Vibrational levels v = 0 to 4 of ²⁹Si¹⁹F⁻

The ³Σ⁻ state of ²⁹Si¹⁹F⁻, not rotating and with electron spin ignored, is modelled in cm⁻¹ on the whole line by

H = −5.876 d²/dx² + V, V = 17500y² + 100y³ + 1100y⁴ + 1200y⁵ + 1300y⁶, y = 1 − e⁻ˣ < 1.

Here x = 2(r − 1.709) for a bond length r in Å, and the reduced mass 11.475 u gives the kinetic coefficient K = 5.876. V was fitted to CCSD(T)/def2-TZVPPD energies from 1.49 to 2.17 Å (rms error 2 cm⁻¹ about its unrounded minimum) and made to keep a single well outside that range; the rounded numbers define H.

Enclose the eigenvalues E₀ < … < E₄. Could a single Morse curve have these 5 levels? All claims are about this model, not about experiment.

Bounds, including derived ones and any figure marked "at least", are rounded outwards (lower ones down, upper ones up). Unless stated otherwise, widths and differences come from the printed numbers.

A lower bound on E₄ from a trial function needs one on E₅ first. The Morse curve M = 17700(y + 0.0006)² − 11 lies under V, since V − M ≈ 10.99 − 21.24y − 200y² + 100y³ + 1100y⁴ + 1200y⁵ + 1300y⁶ is never negative for y ≤ 1 (Sturm's theorem). Its levels, 645.3837(v + ½) − 5.876(v + ½)² − 11, are lower bounds by the min–max principle: E₀ ≥ 310.2, E₁ ≥ 943.8, E₂ ≥ 1565.7, E₃ ≥ 2175.8, E₄ ≥ 2774.2 and E₅ ≥ 3360.8.

As trial functions take φ_v = exp(−(54.43 − v)x − 54.9e⁻ˣ) L_v^(108.86 − 2v)(109.8e⁻ˣ), with L a Laguerre polynomial. They are the eigenfunctions of a Morse curve close to 17710(y + 0.000546)², and their mean energies ε and variances σ² are rational. Kato's inequalities, ε − σ²/(β − ε) ≤ E_v ≤ ε + σ²/(ε − α) for E_(v−1) ≤ α < ε < β ≤ E_(v+1), pass each level's best bound so far to its neighbour. Going down, the first step is 2782.2228 − 58.72/(3360.8 − 2782.2228) for E₄. Going up from E₀ ≤ 319.503, the first step is 950.4101 + 12.66/630.9071 for E₁.

v | ε | σ² | lower | upper
0 | 319.5027 | 6.329 | 319.492 | 319.503
1 | 950.4101 | 12.66 | 950.389 | 950.431
2 | 1571.0474 | 15.86 | 1571.021 | 1571.073
3 | 2181.5954 | 21.79 | 2181.559 | 2181.632
4 | 2782.2228 | 58.72 | 2782.121 | 2782.321

Lehmann's method uses all functions at once: if (H − λ)(H − 3360.8) is negative on a j-dimensional space, at least j levels lie between λ and 3360.8, and as at most 5 lie below that, E_(5−j) > λ. Take exp(−(50.43 + k)x − 54.9e⁻ˣ) for k = 0, …, N − 1, which span φ₀ to φ₄ at N = 5. With Ritz values from above, the widths, in parts per million of the fundamental (630.9 cm⁻¹), are as follows. The first row is the table above, and the others are taken before rounding. Only the first row's time includes optimizing the exponents.

functions | E₀ | E₁ | E₂ | E₃ | E₄ | time
one each | 17 | 67 | 82 | 120 | 320 | 600 ms
N = 5 | 0.013 | 0.10 | 7.6 | 22 | 150 | 8 ms
N = 9 | <0.001 | <0.001 | 0.0026 | 0.022 | 14 | 9 ms
N = 13 | <0.001 | <0.001 | <0.001 | <0.001 | <0.001 | 20 ms

Combining the same 5 functions divides the width by 1300 for E₀, and by 2.1 for E₄. For v = 2, ε is provably below E_v (by 0.00087), so the mean alone would have been a false upper bound. The best of these enclosures for ²⁹Si¹⁹F⁻, rounded outwards, are:

v | E_v | E_v − 2E_(v−1) + E_(v−2)
0 | [319.49554, 319.49555] | –
1 | [950.40528, 950.40529] | –
2 | [1571.04827, 1571.04828] | [−10.26677, −10.26673]
3 | [2181.58882, 2181.58883] | [−10.10246, −10.10242]
4 | [2782.17440, 2782.17441] | [−9.95499, −9.95495]

A Morse spectrum has equal second differences, so these levels are not one. Extrapolating it from the lowest three gives 6E₂ − 8E₁ + 3E₀ for v = 4. That lies in [2781.53392, 2781.53409], and is too low by at least 0.64 cm⁻¹.

Gaps and ratios use the printed bounds unless stated. Intermediate decimals and uncertified values are each rounded from full precision.